Local energies for Rydberg atoms with blockade on a graph of six sites and eleven bonds

The bonds ⟨ij⟩ are 1–2, 1–3, 1–4, 2–3, 2–4, 2–5, 3–5, 3–6, 4–5, 4–6, 5–6. Each atom is 0 or 1 (excited, at energy δ), and bonded atoms are never both excited. Each allowed flip has amplitude −g. Enclose the lowest eigenvalue E₀ for
  (a) g = 1; δ = 0
  (b) g = 1 on sites 2, 5 and 3 elsewhere; δ = −6 on sites 3, 4 and 2 elsewhere
  (c) g = 1; δ = 1

Bounds are rounded outwards (lower ones down, upper ones up). Percentages come from the rounded numbers as printed.

(a) No off-diagonal element is positive, so by Perron–Frobenius some ground state is nonnegative and has every symmetry. Up to the site permutations (3 4) and (1 6)(2 5), the amplitudes (with their weights) are ψ₁ on 000000 (1), ψ₂ on 100000 (2), ψ₃ on 010000 (2), ψ₄ on 001000 (2), ψ₅ on 100010 (2), ψ₆ on 100001 (1), ψ₇ on 001100 (1). The weight w counts the configurations that share an amplitude. H is symmetric for the squared norm Σ wψ², and ⟨H⟩ = Σ wψ(Hψ)/Σ wψ². On the amplitudes, H acts as
  (Hψ)₁ = −2ψ₂ − 2ψ₃ − 2ψ₄
  (Hψ)₂ = −ψ₁ − ψ₅ − ψ₆
  (Hψ)₃ = −ψ₁ − ψ₅
  (Hψ)₄ = −ψ₁ − ψ₇
  (Hψ)₅ = −ψ₂ − ψ₃
  (Hψ)₆ = −2ψ₂
  (Hψ)₇ = −2ψ₄
The row sums are −6, −3, −2, −2, −2, −2, −2, so E₀ ≥ −6 (Gershgorin).

For any positive ψ, the lowest level is a weighted average of the entry-by-entry ratios Hψ/ψ, as the overlap of ψ with that nonnegative ground state shows. So the least ratio is a lower bound (Barta), while ⟨H⟩ is an upper bound. ψ = (6, 3, 3, 3, 2, 2, 2) gives Hψ = (−18, −10, −8, −8, −6, −6, −6), with ratios of about −3, −3.33, −2.67, −2.67, −3, −3, −3. The least gives E₀ ≥ −10/3 ≥ −3.3334, and ⟨H⟩ = (−108 − 60 − 48 − 48 − 24 − 12 − 12)/(36 + 18 + 18 + 18 + 8 + 4 + 4) = −156/53 ≤ −2.9433.

ψ = (20, 12, 9, 9, 7, 8, 6) gives Hψ = (−60, −35, −27, −26, −21, −24, −18), with ratios of about −3, −2.92, −3, −2.89, −3, −3, −3. The least gives E₀ ≥ −3, and ⟨H⟩ = (−1200 − 840 − 486 − 468 − 294 − 192 − 108)/(400 + 288 + 162 + 162 + 98 + 64 + 36) = −1794/605 ≤ −2.9652.

ψ = (68, 40, 31, 30, 24, 27, 21) gives Hψ = (−202, −119, −92, −89, −71, −80, −60), with ratios of about −2.97, −2.975, −2.97, −2.97, −2.96, −2.96, −2.86. The least gives E₀ ≥ −2.975, and ⟨H⟩ = (−13736 − 9520 − 5704 − 5340 − 3408 − 2160 − 1260)/(4624 + 3200 + 1922 + 1800 + 1152 + 729 + 441) ≤ −2.9656.

Hence −2.975 ≤ E₀ ≤ −2.9656, a gap of 0.32% of the trial energy's depth below the best unsymmetrized configuration (at 0). Numerically (uncertified) E₀ ≈ −2.96585, so the lower bound has 97% of the slack.

(b) Now
  (Hψ)₁ = −6ψ₂ − 2ψ₃ − 6ψ₄
  (Hψ)₂ = −3ψ₁ + 2ψ₂ − ψ₅ − 3ψ₆
  (Hψ)₃ = −ψ₁ + 2ψ₃ − 3ψ₅
  (Hψ)₄ = −3ψ₁ − 6ψ₄ − 3ψ₇
  (Hψ)₅ = −ψ₂ − 3ψ₃ + 4ψ₅
  (Hψ)₆ = −6ψ₂ + 4ψ₆
  (Hψ)₇ = −6ψ₄ − 12ψ₇
The row sums are −14, −5, −2, −12, 0, −2, −18, so E₀ ≥ −18.

ψ = (1, 1, 1, 1, 1, 1, 2) gives Hψ = (−14, −5, −2, −15, 0, −2, −30), with ratios −14, −5, −2, −15, 0, −2, −15. The least gives E₀ ≥ −15, and ⟨H⟩ = (−14 − 10 − 4 − 30 − 2 − 60)/(1 + 2 + 2 + 2 + 2 + 1 + 4) = −60/7 ≤ −8.5714.

ψ = (4, 1, 1, 7, 1, 1, 16) gives Hψ = (−50, −14, −5, −102, 0, −2, −234), with ratios of about −12.5, −14, −5, −14.57, 0, −2, −14.625. The least gives E₀ ≥ −117/8 = −14.625, and ⟨H⟩ = (−200 − 28 − 10 − 1428 − 2 − 3744)/(16 + 2 + 2 + 98 + 2 + 1 + 256) = −5412/377 ≤ −14.3554.

ψ = (15, 3, 2, 32, 1, 1, 76) gives Hψ = (−214, −43, −14, −465, −5, −14, −1104), with ratios of about −14.27, −14.33, −7, −14.53, −5, −14, −14.53. The least gives E₀ ≥ −465/32 ≥ −14.5313, and ⟨H⟩ = (−3210 − 258 − 56 − 29760 − 10 − 14 − 83904)/(225 + 18 + 8 + 2048 + 2 + 1 + 5776) ≤ −14.5100.

Hence −14.5313 ≤ E₀ ≤ −14.5100, a gap of 0.85% of the trial energy's depth below the best unsymmetrized configuration (at −12). Numerically E₀ ≈ −14.5159, so the lower bound has 72% of the slack.

(c) Now
  (Hψ)₁ = −2ψ₂ − 2ψ₃ − 2ψ₄
  (Hψ)₂ = −ψ₁ + ψ₂ − ψ₅ − ψ₆
  (Hψ)₃ = −ψ₁ + ψ₃ − ψ₅
  (Hψ)₄ = −ψ₁ + ψ₄ − ψ₇
  (Hψ)₅ = −ψ₂ − ψ₃ + 2ψ₅
  (Hψ)₆ = −2ψ₂ + 2ψ₆
  (Hψ)₇ = −2ψ₄ + 2ψ₇
The row sums are −6, −2, −1, −1, 0, 0, 0, so E₀ ≥ −6.

ψ = (5, 2, 2, 2, 1, 1, 1) gives Hψ = (−12, −5, −4, −4, −2, −2, −2), with ratios −2.4, −2.5, −2, −2, −2, −2, −2. The least gives E₀ ≥ −5/2 = −2.5, and ⟨H⟩ = (−60 − 20 − 16 − 16 − 4 − 2 − 2)/(25 + 8 + 8 + 8 + 2 + 1 + 1) = −120/53 ≤ −2.2641.

ψ = (16, 7, 6, 6, 3, 4, 3) gives Hψ = (−38, −16, −13, −13, −7, −6, −6), with ratios of about −2.375, −2.29, −2.17, −2.17, −2.33, −1.5, −2. The least gives E₀ ≥ −19/8 = −2.375, and ⟨H⟩ = (−608 − 224 − 156 − 156 − 42 − 24 − 18)/(256 + 98 + 72 + 72 + 18 + 16 + 9) = −1228/541 ≤ −2.2698.

ψ = (90, 38, 33, 32, 17, 18, 15) gives Hψ = (−206, −87, −74, −73, −37, −40, −34), with ratios of about −2.29, −2.29, −2.24, −2.28, −2.18, −2.22, −2.27. The least gives E₀ ≥ −87/38 ≥ −2.2895, and ⟨H⟩ = (−18540 − 6612 − 4884 − 4672 − 1258 − 720 − 510)/(8100 + 2888 + 2178 + 2048 + 578 + 324 + 225) ≤ −2.2762.

Hence −2.2895 ≤ E₀ ≤ −2.2762, a gap of 0.58% of the trial energy's depth below the best unsymmetrized configuration (at 0). Numerically E₀ ≈ −2.2764, so the lower bound has 98% of the slack.